The saturation field of the Hubbard model with exchange on the square lattice with diagonal bonds

Spin-½ electrons move on an infinite two-dimensional lattice. The bond vectors, in the lattice basis, are of two types:
  α (sides): (1,0), (0,1), with t = 1, J = 2
  β (diagonals): (1,1), (1,−1), with t = 0.5, J = 0.5
Each site has eight bonds.

  H = Σ_bonds [−t T_ij + J S_i·S_j] + Σ_sites U d_i,

with T_ij = Σ_σ (c†_iσ c_jσ + h.c.), n_i = n_i↑ + n_i↓, d_i = n_i↑ n_i↓ and S_i the spin at i. Here U = 6. There is n = 1 electron per site. A field adds −ω times the total Sᶻ. What is the least ω = ω_c at which the state with all spins up is a ground state?

Bounds are rounded outwards (lower ones down, upper ones up), and Lanczos's values of Δ up. Percentages come from the printed bounds.

A lower bound on ω_c. The polarized state cannot hop, and is an eigenstate of H with energy 1.25 per site. If one flipped spin changes H by Δ, a dilute gas of them wins for ω < −Δ. Apply S⁻_i, summed over the cells R with phase exp(ik·R) at k = (π, π). Lanczos's recursion from this state has the diagonal elements −8, 1.5, 1.1, 77667/81080, ≈1.0299 and squared couplings 16, 20, 15.2025, ≈17.216. Numbers marked ≈ are rounded from exact fractions, which the later steps use. Two vectors give Δ = −3.25 − √(22.5625 + 16) ≤ −9.4598, and further ones −9.7095, −9.7521 and −9.7609.
A larger basis has every configuration, up to translation, that H reaches in a few steps from a flip within one site. With 121 of them, the lowest Δ is about 0.000 at k = (0, 0), −4.819 at (0, π/2), −7.989 at (0, π), −4.303 at (π/3, π/3), −8.530 at (2π/3, 2π/3), −8.831 at (π, π/2) and −9.763 at (π, π). At k = (π, π) the proved bounds are:
steps | configurations | ω_c is at least
1 | 9 | 9.6545
2 | 25 | 9.7537
3 | 49 | 9.7622
4 | 81 | 9.7630
6 | 169 | 9.7631
Going on to 625 configurations adds nothing at this precision.
The flip can also fall apart. A hole at k = (0, π) changes H by at most −4.5000, and a distant down electron at k = (0, 0) by at most −2.5000, so ω_c ≥ 7, which is no better.

An upper bound. Spread the terms of one cell of H − ωSᶻ − μ Σ n_i over equivalent places in a cluster operator h, or in several (I, II, …). The whole is then a positive sum of symmetric copies of these, so if all spins up is lowest in each, it is an exact ground state. The table has the least ω for which this was proved, with each type of term's total shared equally and with the shares optimized. In equal sharing, each of several clusters counts once for every symmetric copy that it has per cell. Sites are named by position, so 10 is the site at (1,0).
row | sites | bonds | equal weights | optimized | excess over 9.7631 | seconds
(a) | 00 01; 01 10 | 1α; 1β | 25.358 | 17.019 | 74% | <0.1
(b) | 00 01 10 | 2α 1β | 13.005 | 12.042 | 23% | <0.1
(c) | 00 01 10 11 | 4α 2β | 11.049 | 11.049 | 13% | <0.1
(d) | 00 01 02 10 11 | 5α 3β | 12.532 | 10.716 | 9.8% | 0.3
(e) | 00 01 02 10 11 12 | 7α 4β | 12.030 | 10.547 | 8.0% | 0.9
(f) | 01 02 10 11 12 20 21 | 8α 6β | 13.334 | 10.368 | 6.2% | 4
(g) | 00 01 02 10 11 12 21 | 8α 6β | 13.484 | 10.354 | 6.1% | 3

Row (a), with sites numbered from 1 as listed, has bonds α 12 in I and β 12 in II. At ω = 17.02 and μ = 0.14, take
  h on I = −2 T_12 + 4 S_1·S_2 + 3.001(d_1 + d_2)/2 + 0.237(n_1 + n_2)/2 − 12.68(Sᶻ_1 + Sᶻ_2)/2.
  h on II = −T_12 + S_1·S_2 + 2.999(d_1 + d_2)/2 − 0.377(n_1 + n_2)/2 − 4.34(Sᶻ_1 + Sᶻ_2)/2.
All spins up has −5.103 and −2.297. With Sᶻ lower by ½, 1, 3/2, … the lowest levels exceed that by about 0.05, 0.0007, 6.39, 12.68 on I; 0.02, 0.0002, 2.19, 4.34 on II. So ω_c ≤ 17.02. The table's 17.019 has a separate certificate, not shown, with less rounded coefficients.

Row (b) has bonds α 12 13, β 23. At ω = 12.05 and μ = 3.333, take
  h = −2(T_12 + T_13)/2 − T_23 + 4(S_1·S_2 + S_1·S_3)/2 + S_2·S_3 + 2.153 d_1 + 3.847(d_2 + d_3)/2 − 1.347 n_1 − 1.986(n_2 + n_3)/2 − 4.883 Sᶻ_1 − 7.167(Sᶻ_2 + Sᶻ_3)/2.
All spins up has −8.108. The levels exceed that by about 0.06, 0.003, 1.27, 3.29, 8.01, 12.05. So ω_c ≤ 12.05. The table's 12.042 has a separate certificate.

Row (c) has bonds α 12 13 24 34, β 14 23. At ω = 11.05 and μ = 3.019, take
  h = −2(T_12 + T_13 + T_24 + T_34)/4 − (T_14 + T_23)/2 + 4(S_1·S_2 + S_1·S_3 + S_2·S_4 + S_3·S_4)/4 + (S_1·S_4 + S_2·S_3)/2 + 6(d_1 + d_2 + d_3 + d_4)/4 − 3.019(n_1 + n_2 + n_3 + n_4)/4 − 11.05(Sᶻ_1 + Sᶻ_2 + Sᶻ_3 + Sᶻ_4)/4.
All spins up has −7.294. The levels exceed that by about 0.002, 0.0005, 1.11, 1.60, 3.87, 5.53, 8.29, 11.05. So ω_c ≤ 11.05. The table's 11.049 has a separate certificate.

Row (e) has bonds α 12 14 23 25 36 45 56, β 15 24 26 35. At ω = 10.55 and μ = 2.161, take
  h = −1.153(T_12 + T_23 + T_45 + T_56)/4 − 0.133(T_14 + T_36)/2 − 0.714 T_25 − (T_15 + T_24 + T_26 + T_35)/4 + 0.76(S_1·S_2 + S_2·S_3 + S_4·S_5 + S_5·S_6)/4 + 0.358(S_1·S_4 + S_3·S_6)/2 + 2.882 S_2·S_5 + (S_1·S_5 + S_2·S_4 + S_2·S_6 + S_3·S_5)/4 + 1.646(d_1 + d_3 + d_4 + d_6)/4 + 4.354(d_2 + d_5)/2 − 0.582(n_1 + n_3 + n_4 + n_6)/4 − 1.579(n_2 + n_5)/2 − 2.394(Sᶻ_1 + Sᶻ_3 + Sᶻ_4 + Sᶻ_6)/4 − 8.156(Sᶻ_2 + Sᶻ_5)/2.
All spins up has −6.186. The levels exceed that by about 0.01, 0.0005, 0.13, 0.08, 0.30, 0.53, 0.88, 1.04, 1.99, 2.61, 7.64, 10.55. So ω_c ≤ 10.55. The table's 10.547 has a separate certificate.

Row (g) is best, and equal weights reach only 11.049. Result: 9.7631 ≤ ω_c ≤ 10.354. So no larger complex can lie more than 0.5909 per flip below the best of the trial states. The upper bound comes from row (g), by a separate certificate that is not shown.